Certified correlations of the spin-½ XXZ chain

Each site n ∈ ℤ has a spin Sₙ of length ½ (ħ = 1), and

H = Σₙ [SˣₙSˣₙ₊₁ + SʸₙSʸₙ₊₁ + 3 SᶻₙSᶻₙ₊₁].

Bound the mean of O = SˣₙSˣₙ₊₁ + SʸₙSʸₙ₊₁, averaged over n, in every ground state, and then other correlations.

Bounds are rounded outwards (lower ones down, upper ones up). Widths come from the printed bounds.

The spectrum of O runs from −0.5 to 0.5. A matrix-product state of bond dimension χ = 32 has energy at most U = −0.831 per site. A ground state of H is a trial state for H + tΣₙO, so if that operator's energy is at least L(t), then t⟨O⟩ ≥ L(t) − U.

For t = 2, that operator is the sum of the translates of

K = 1.5 (Sˣ₁Sˣ₂ + Sʸ₁Sʸ₂) + 1.5 (Sˣ₂Sˣ₃ + Sʸ₂Sʸ₃) + 1.5 Sᶻ₁Sᶻ₂ + 1.5 Sᶻ₂Sᶻ₃.

The sectors of K begin at −1.5 for total Sᶻ = ±½ and 0.75 for ±3/2. So ⟨O⟩ ≥ (−1.5 + 0.831)/2 ≥ −0.335.

For t = −1, take

K = 3 Sᶻ₁Sᶻ₂.

The sectors of K begin at −0.75 for total Sᶻ = 0 and 0.75 for ±1. So ⟨O⟩ ≤ (−0.75 + 0.831)/(−1) ≤ −0.081.

Averaged over translations, any state's density matrix on S₁…S₇ has equal marginals on its first and last six spins. Minimizing the energy over all such matrices, at round values of t picked with hindsight from the optimization below, gives:

t | L(t) | ⟨O⟩
−0.5 | −0.772 | ≤ −0.118
−0.2 | −0.8059 | ≤ −0.125
−0.1 | −0.8211 | ≤ −0.099
0.2 | −0.8769 | ≥ −0.230
0.5 | −0.945 | ≥ −0.228
1 | −1.076 | ≥ −0.245

With t optimized for each side, and shown rounded, the interval closes as follows. Each row rests on separate certificates, which are not printed. At infinite t, H drops out, which leaves a bound on O alone, such as an end of its spectrum. Widths are fractions of the operator's spectral range.

cluster | L(0) | best t (lower, upper) | ⟨O⟩ | width | time
S₁S₂ | −1.25001 | ∞, −1.0 | −0.5 to −0.080 | 42% | 0.03 s
S₁S₂S₃ | −0.891 | 2.1, −0.70 | −0.335 to −0.094 | 24% | 0.05 s
S₁…S₄ | −0.891 | 2.1, −0.70 | −0.335 to −0.094 | 24% | 0.07 s
S₁…S₅ | −0.850 | 0.617, −0.427 | −0.265 to −0.115 | 15% | 0.1 s
S₁…S₆ | −0.850 | 0.617, −0.427 | −0.265 to −0.115 | 15% | 0.2 s
S₁…S₇ | −0.8381 | 0.32, −0.278 | −0.225 to −0.128 | 9.7% | 0.3 s

Without any U, S₁…S₇ allows −0.327 to 0.327; with U = −0.74999 (χ = 1), −0.310 to 0.001; with U = −0.829 (χ = 2), −0.231 to −0.121.

The same method bounds other means. The last two columns, from the density matrix that gives L(0) and from the trial state, are uncertified.

operator | spectral range | proved on S₁…S₇ | width | at L(0) | trial state
SˣₙSˣₙ₊₁ + SʸₙSʸₙ₊₁ | 1 | −0.225 to −0.128 | 9.7% | −0.178 | −0.157
SᶻₙSᶻₙ₊₁ | 0.5 | −0.235 to −0.202 | 6.6% | −0.220 | −0.225
SᶻₙSᶻₙ₊₂ | 0.5 | 0.156 to 0.219 | 13% | 0.191 | 0.200
SˣₙSˣₙ₊₂ + SʸₙSʸₙ₊₂ | 1 | 0.014 to 0.060 | 4.6% | 0.034 | 0.026
SᶻₙSᶻₙ₊₃ | 0.5 | −0.219 to −0.151 | 14% | −0.189 | −0.199
SˣₙSˣₙ₊₃ + SʸₙSʸₙ₊₃ | 1 | −0.073 to 0.009 | 8.2% | −0.031 | −0.012
SᶻₙSᶻₙ₊₄ | 0.5 | 0.143 to 0.218 | 15% | 0.186 | 0.197
SˣₙSˣₙ₊₄ + SʸₙSʸₙ₊₄ | 1 | −0.010 to 0.046 | 5.6% | 0.015 | 0.004
SᶻₙSᶻₙ₊₅ | 0.5 | −0.219 to −0.151 | 14% | −0.189 | −0.197

The signs of ⟨SˣₙSˣₙ₊₃ + SʸₙSʸₙ₊₃⟩ and ⟨SˣₙSˣₙ₊₄ + SʸₙSʸₙ₊₄⟩ stay open.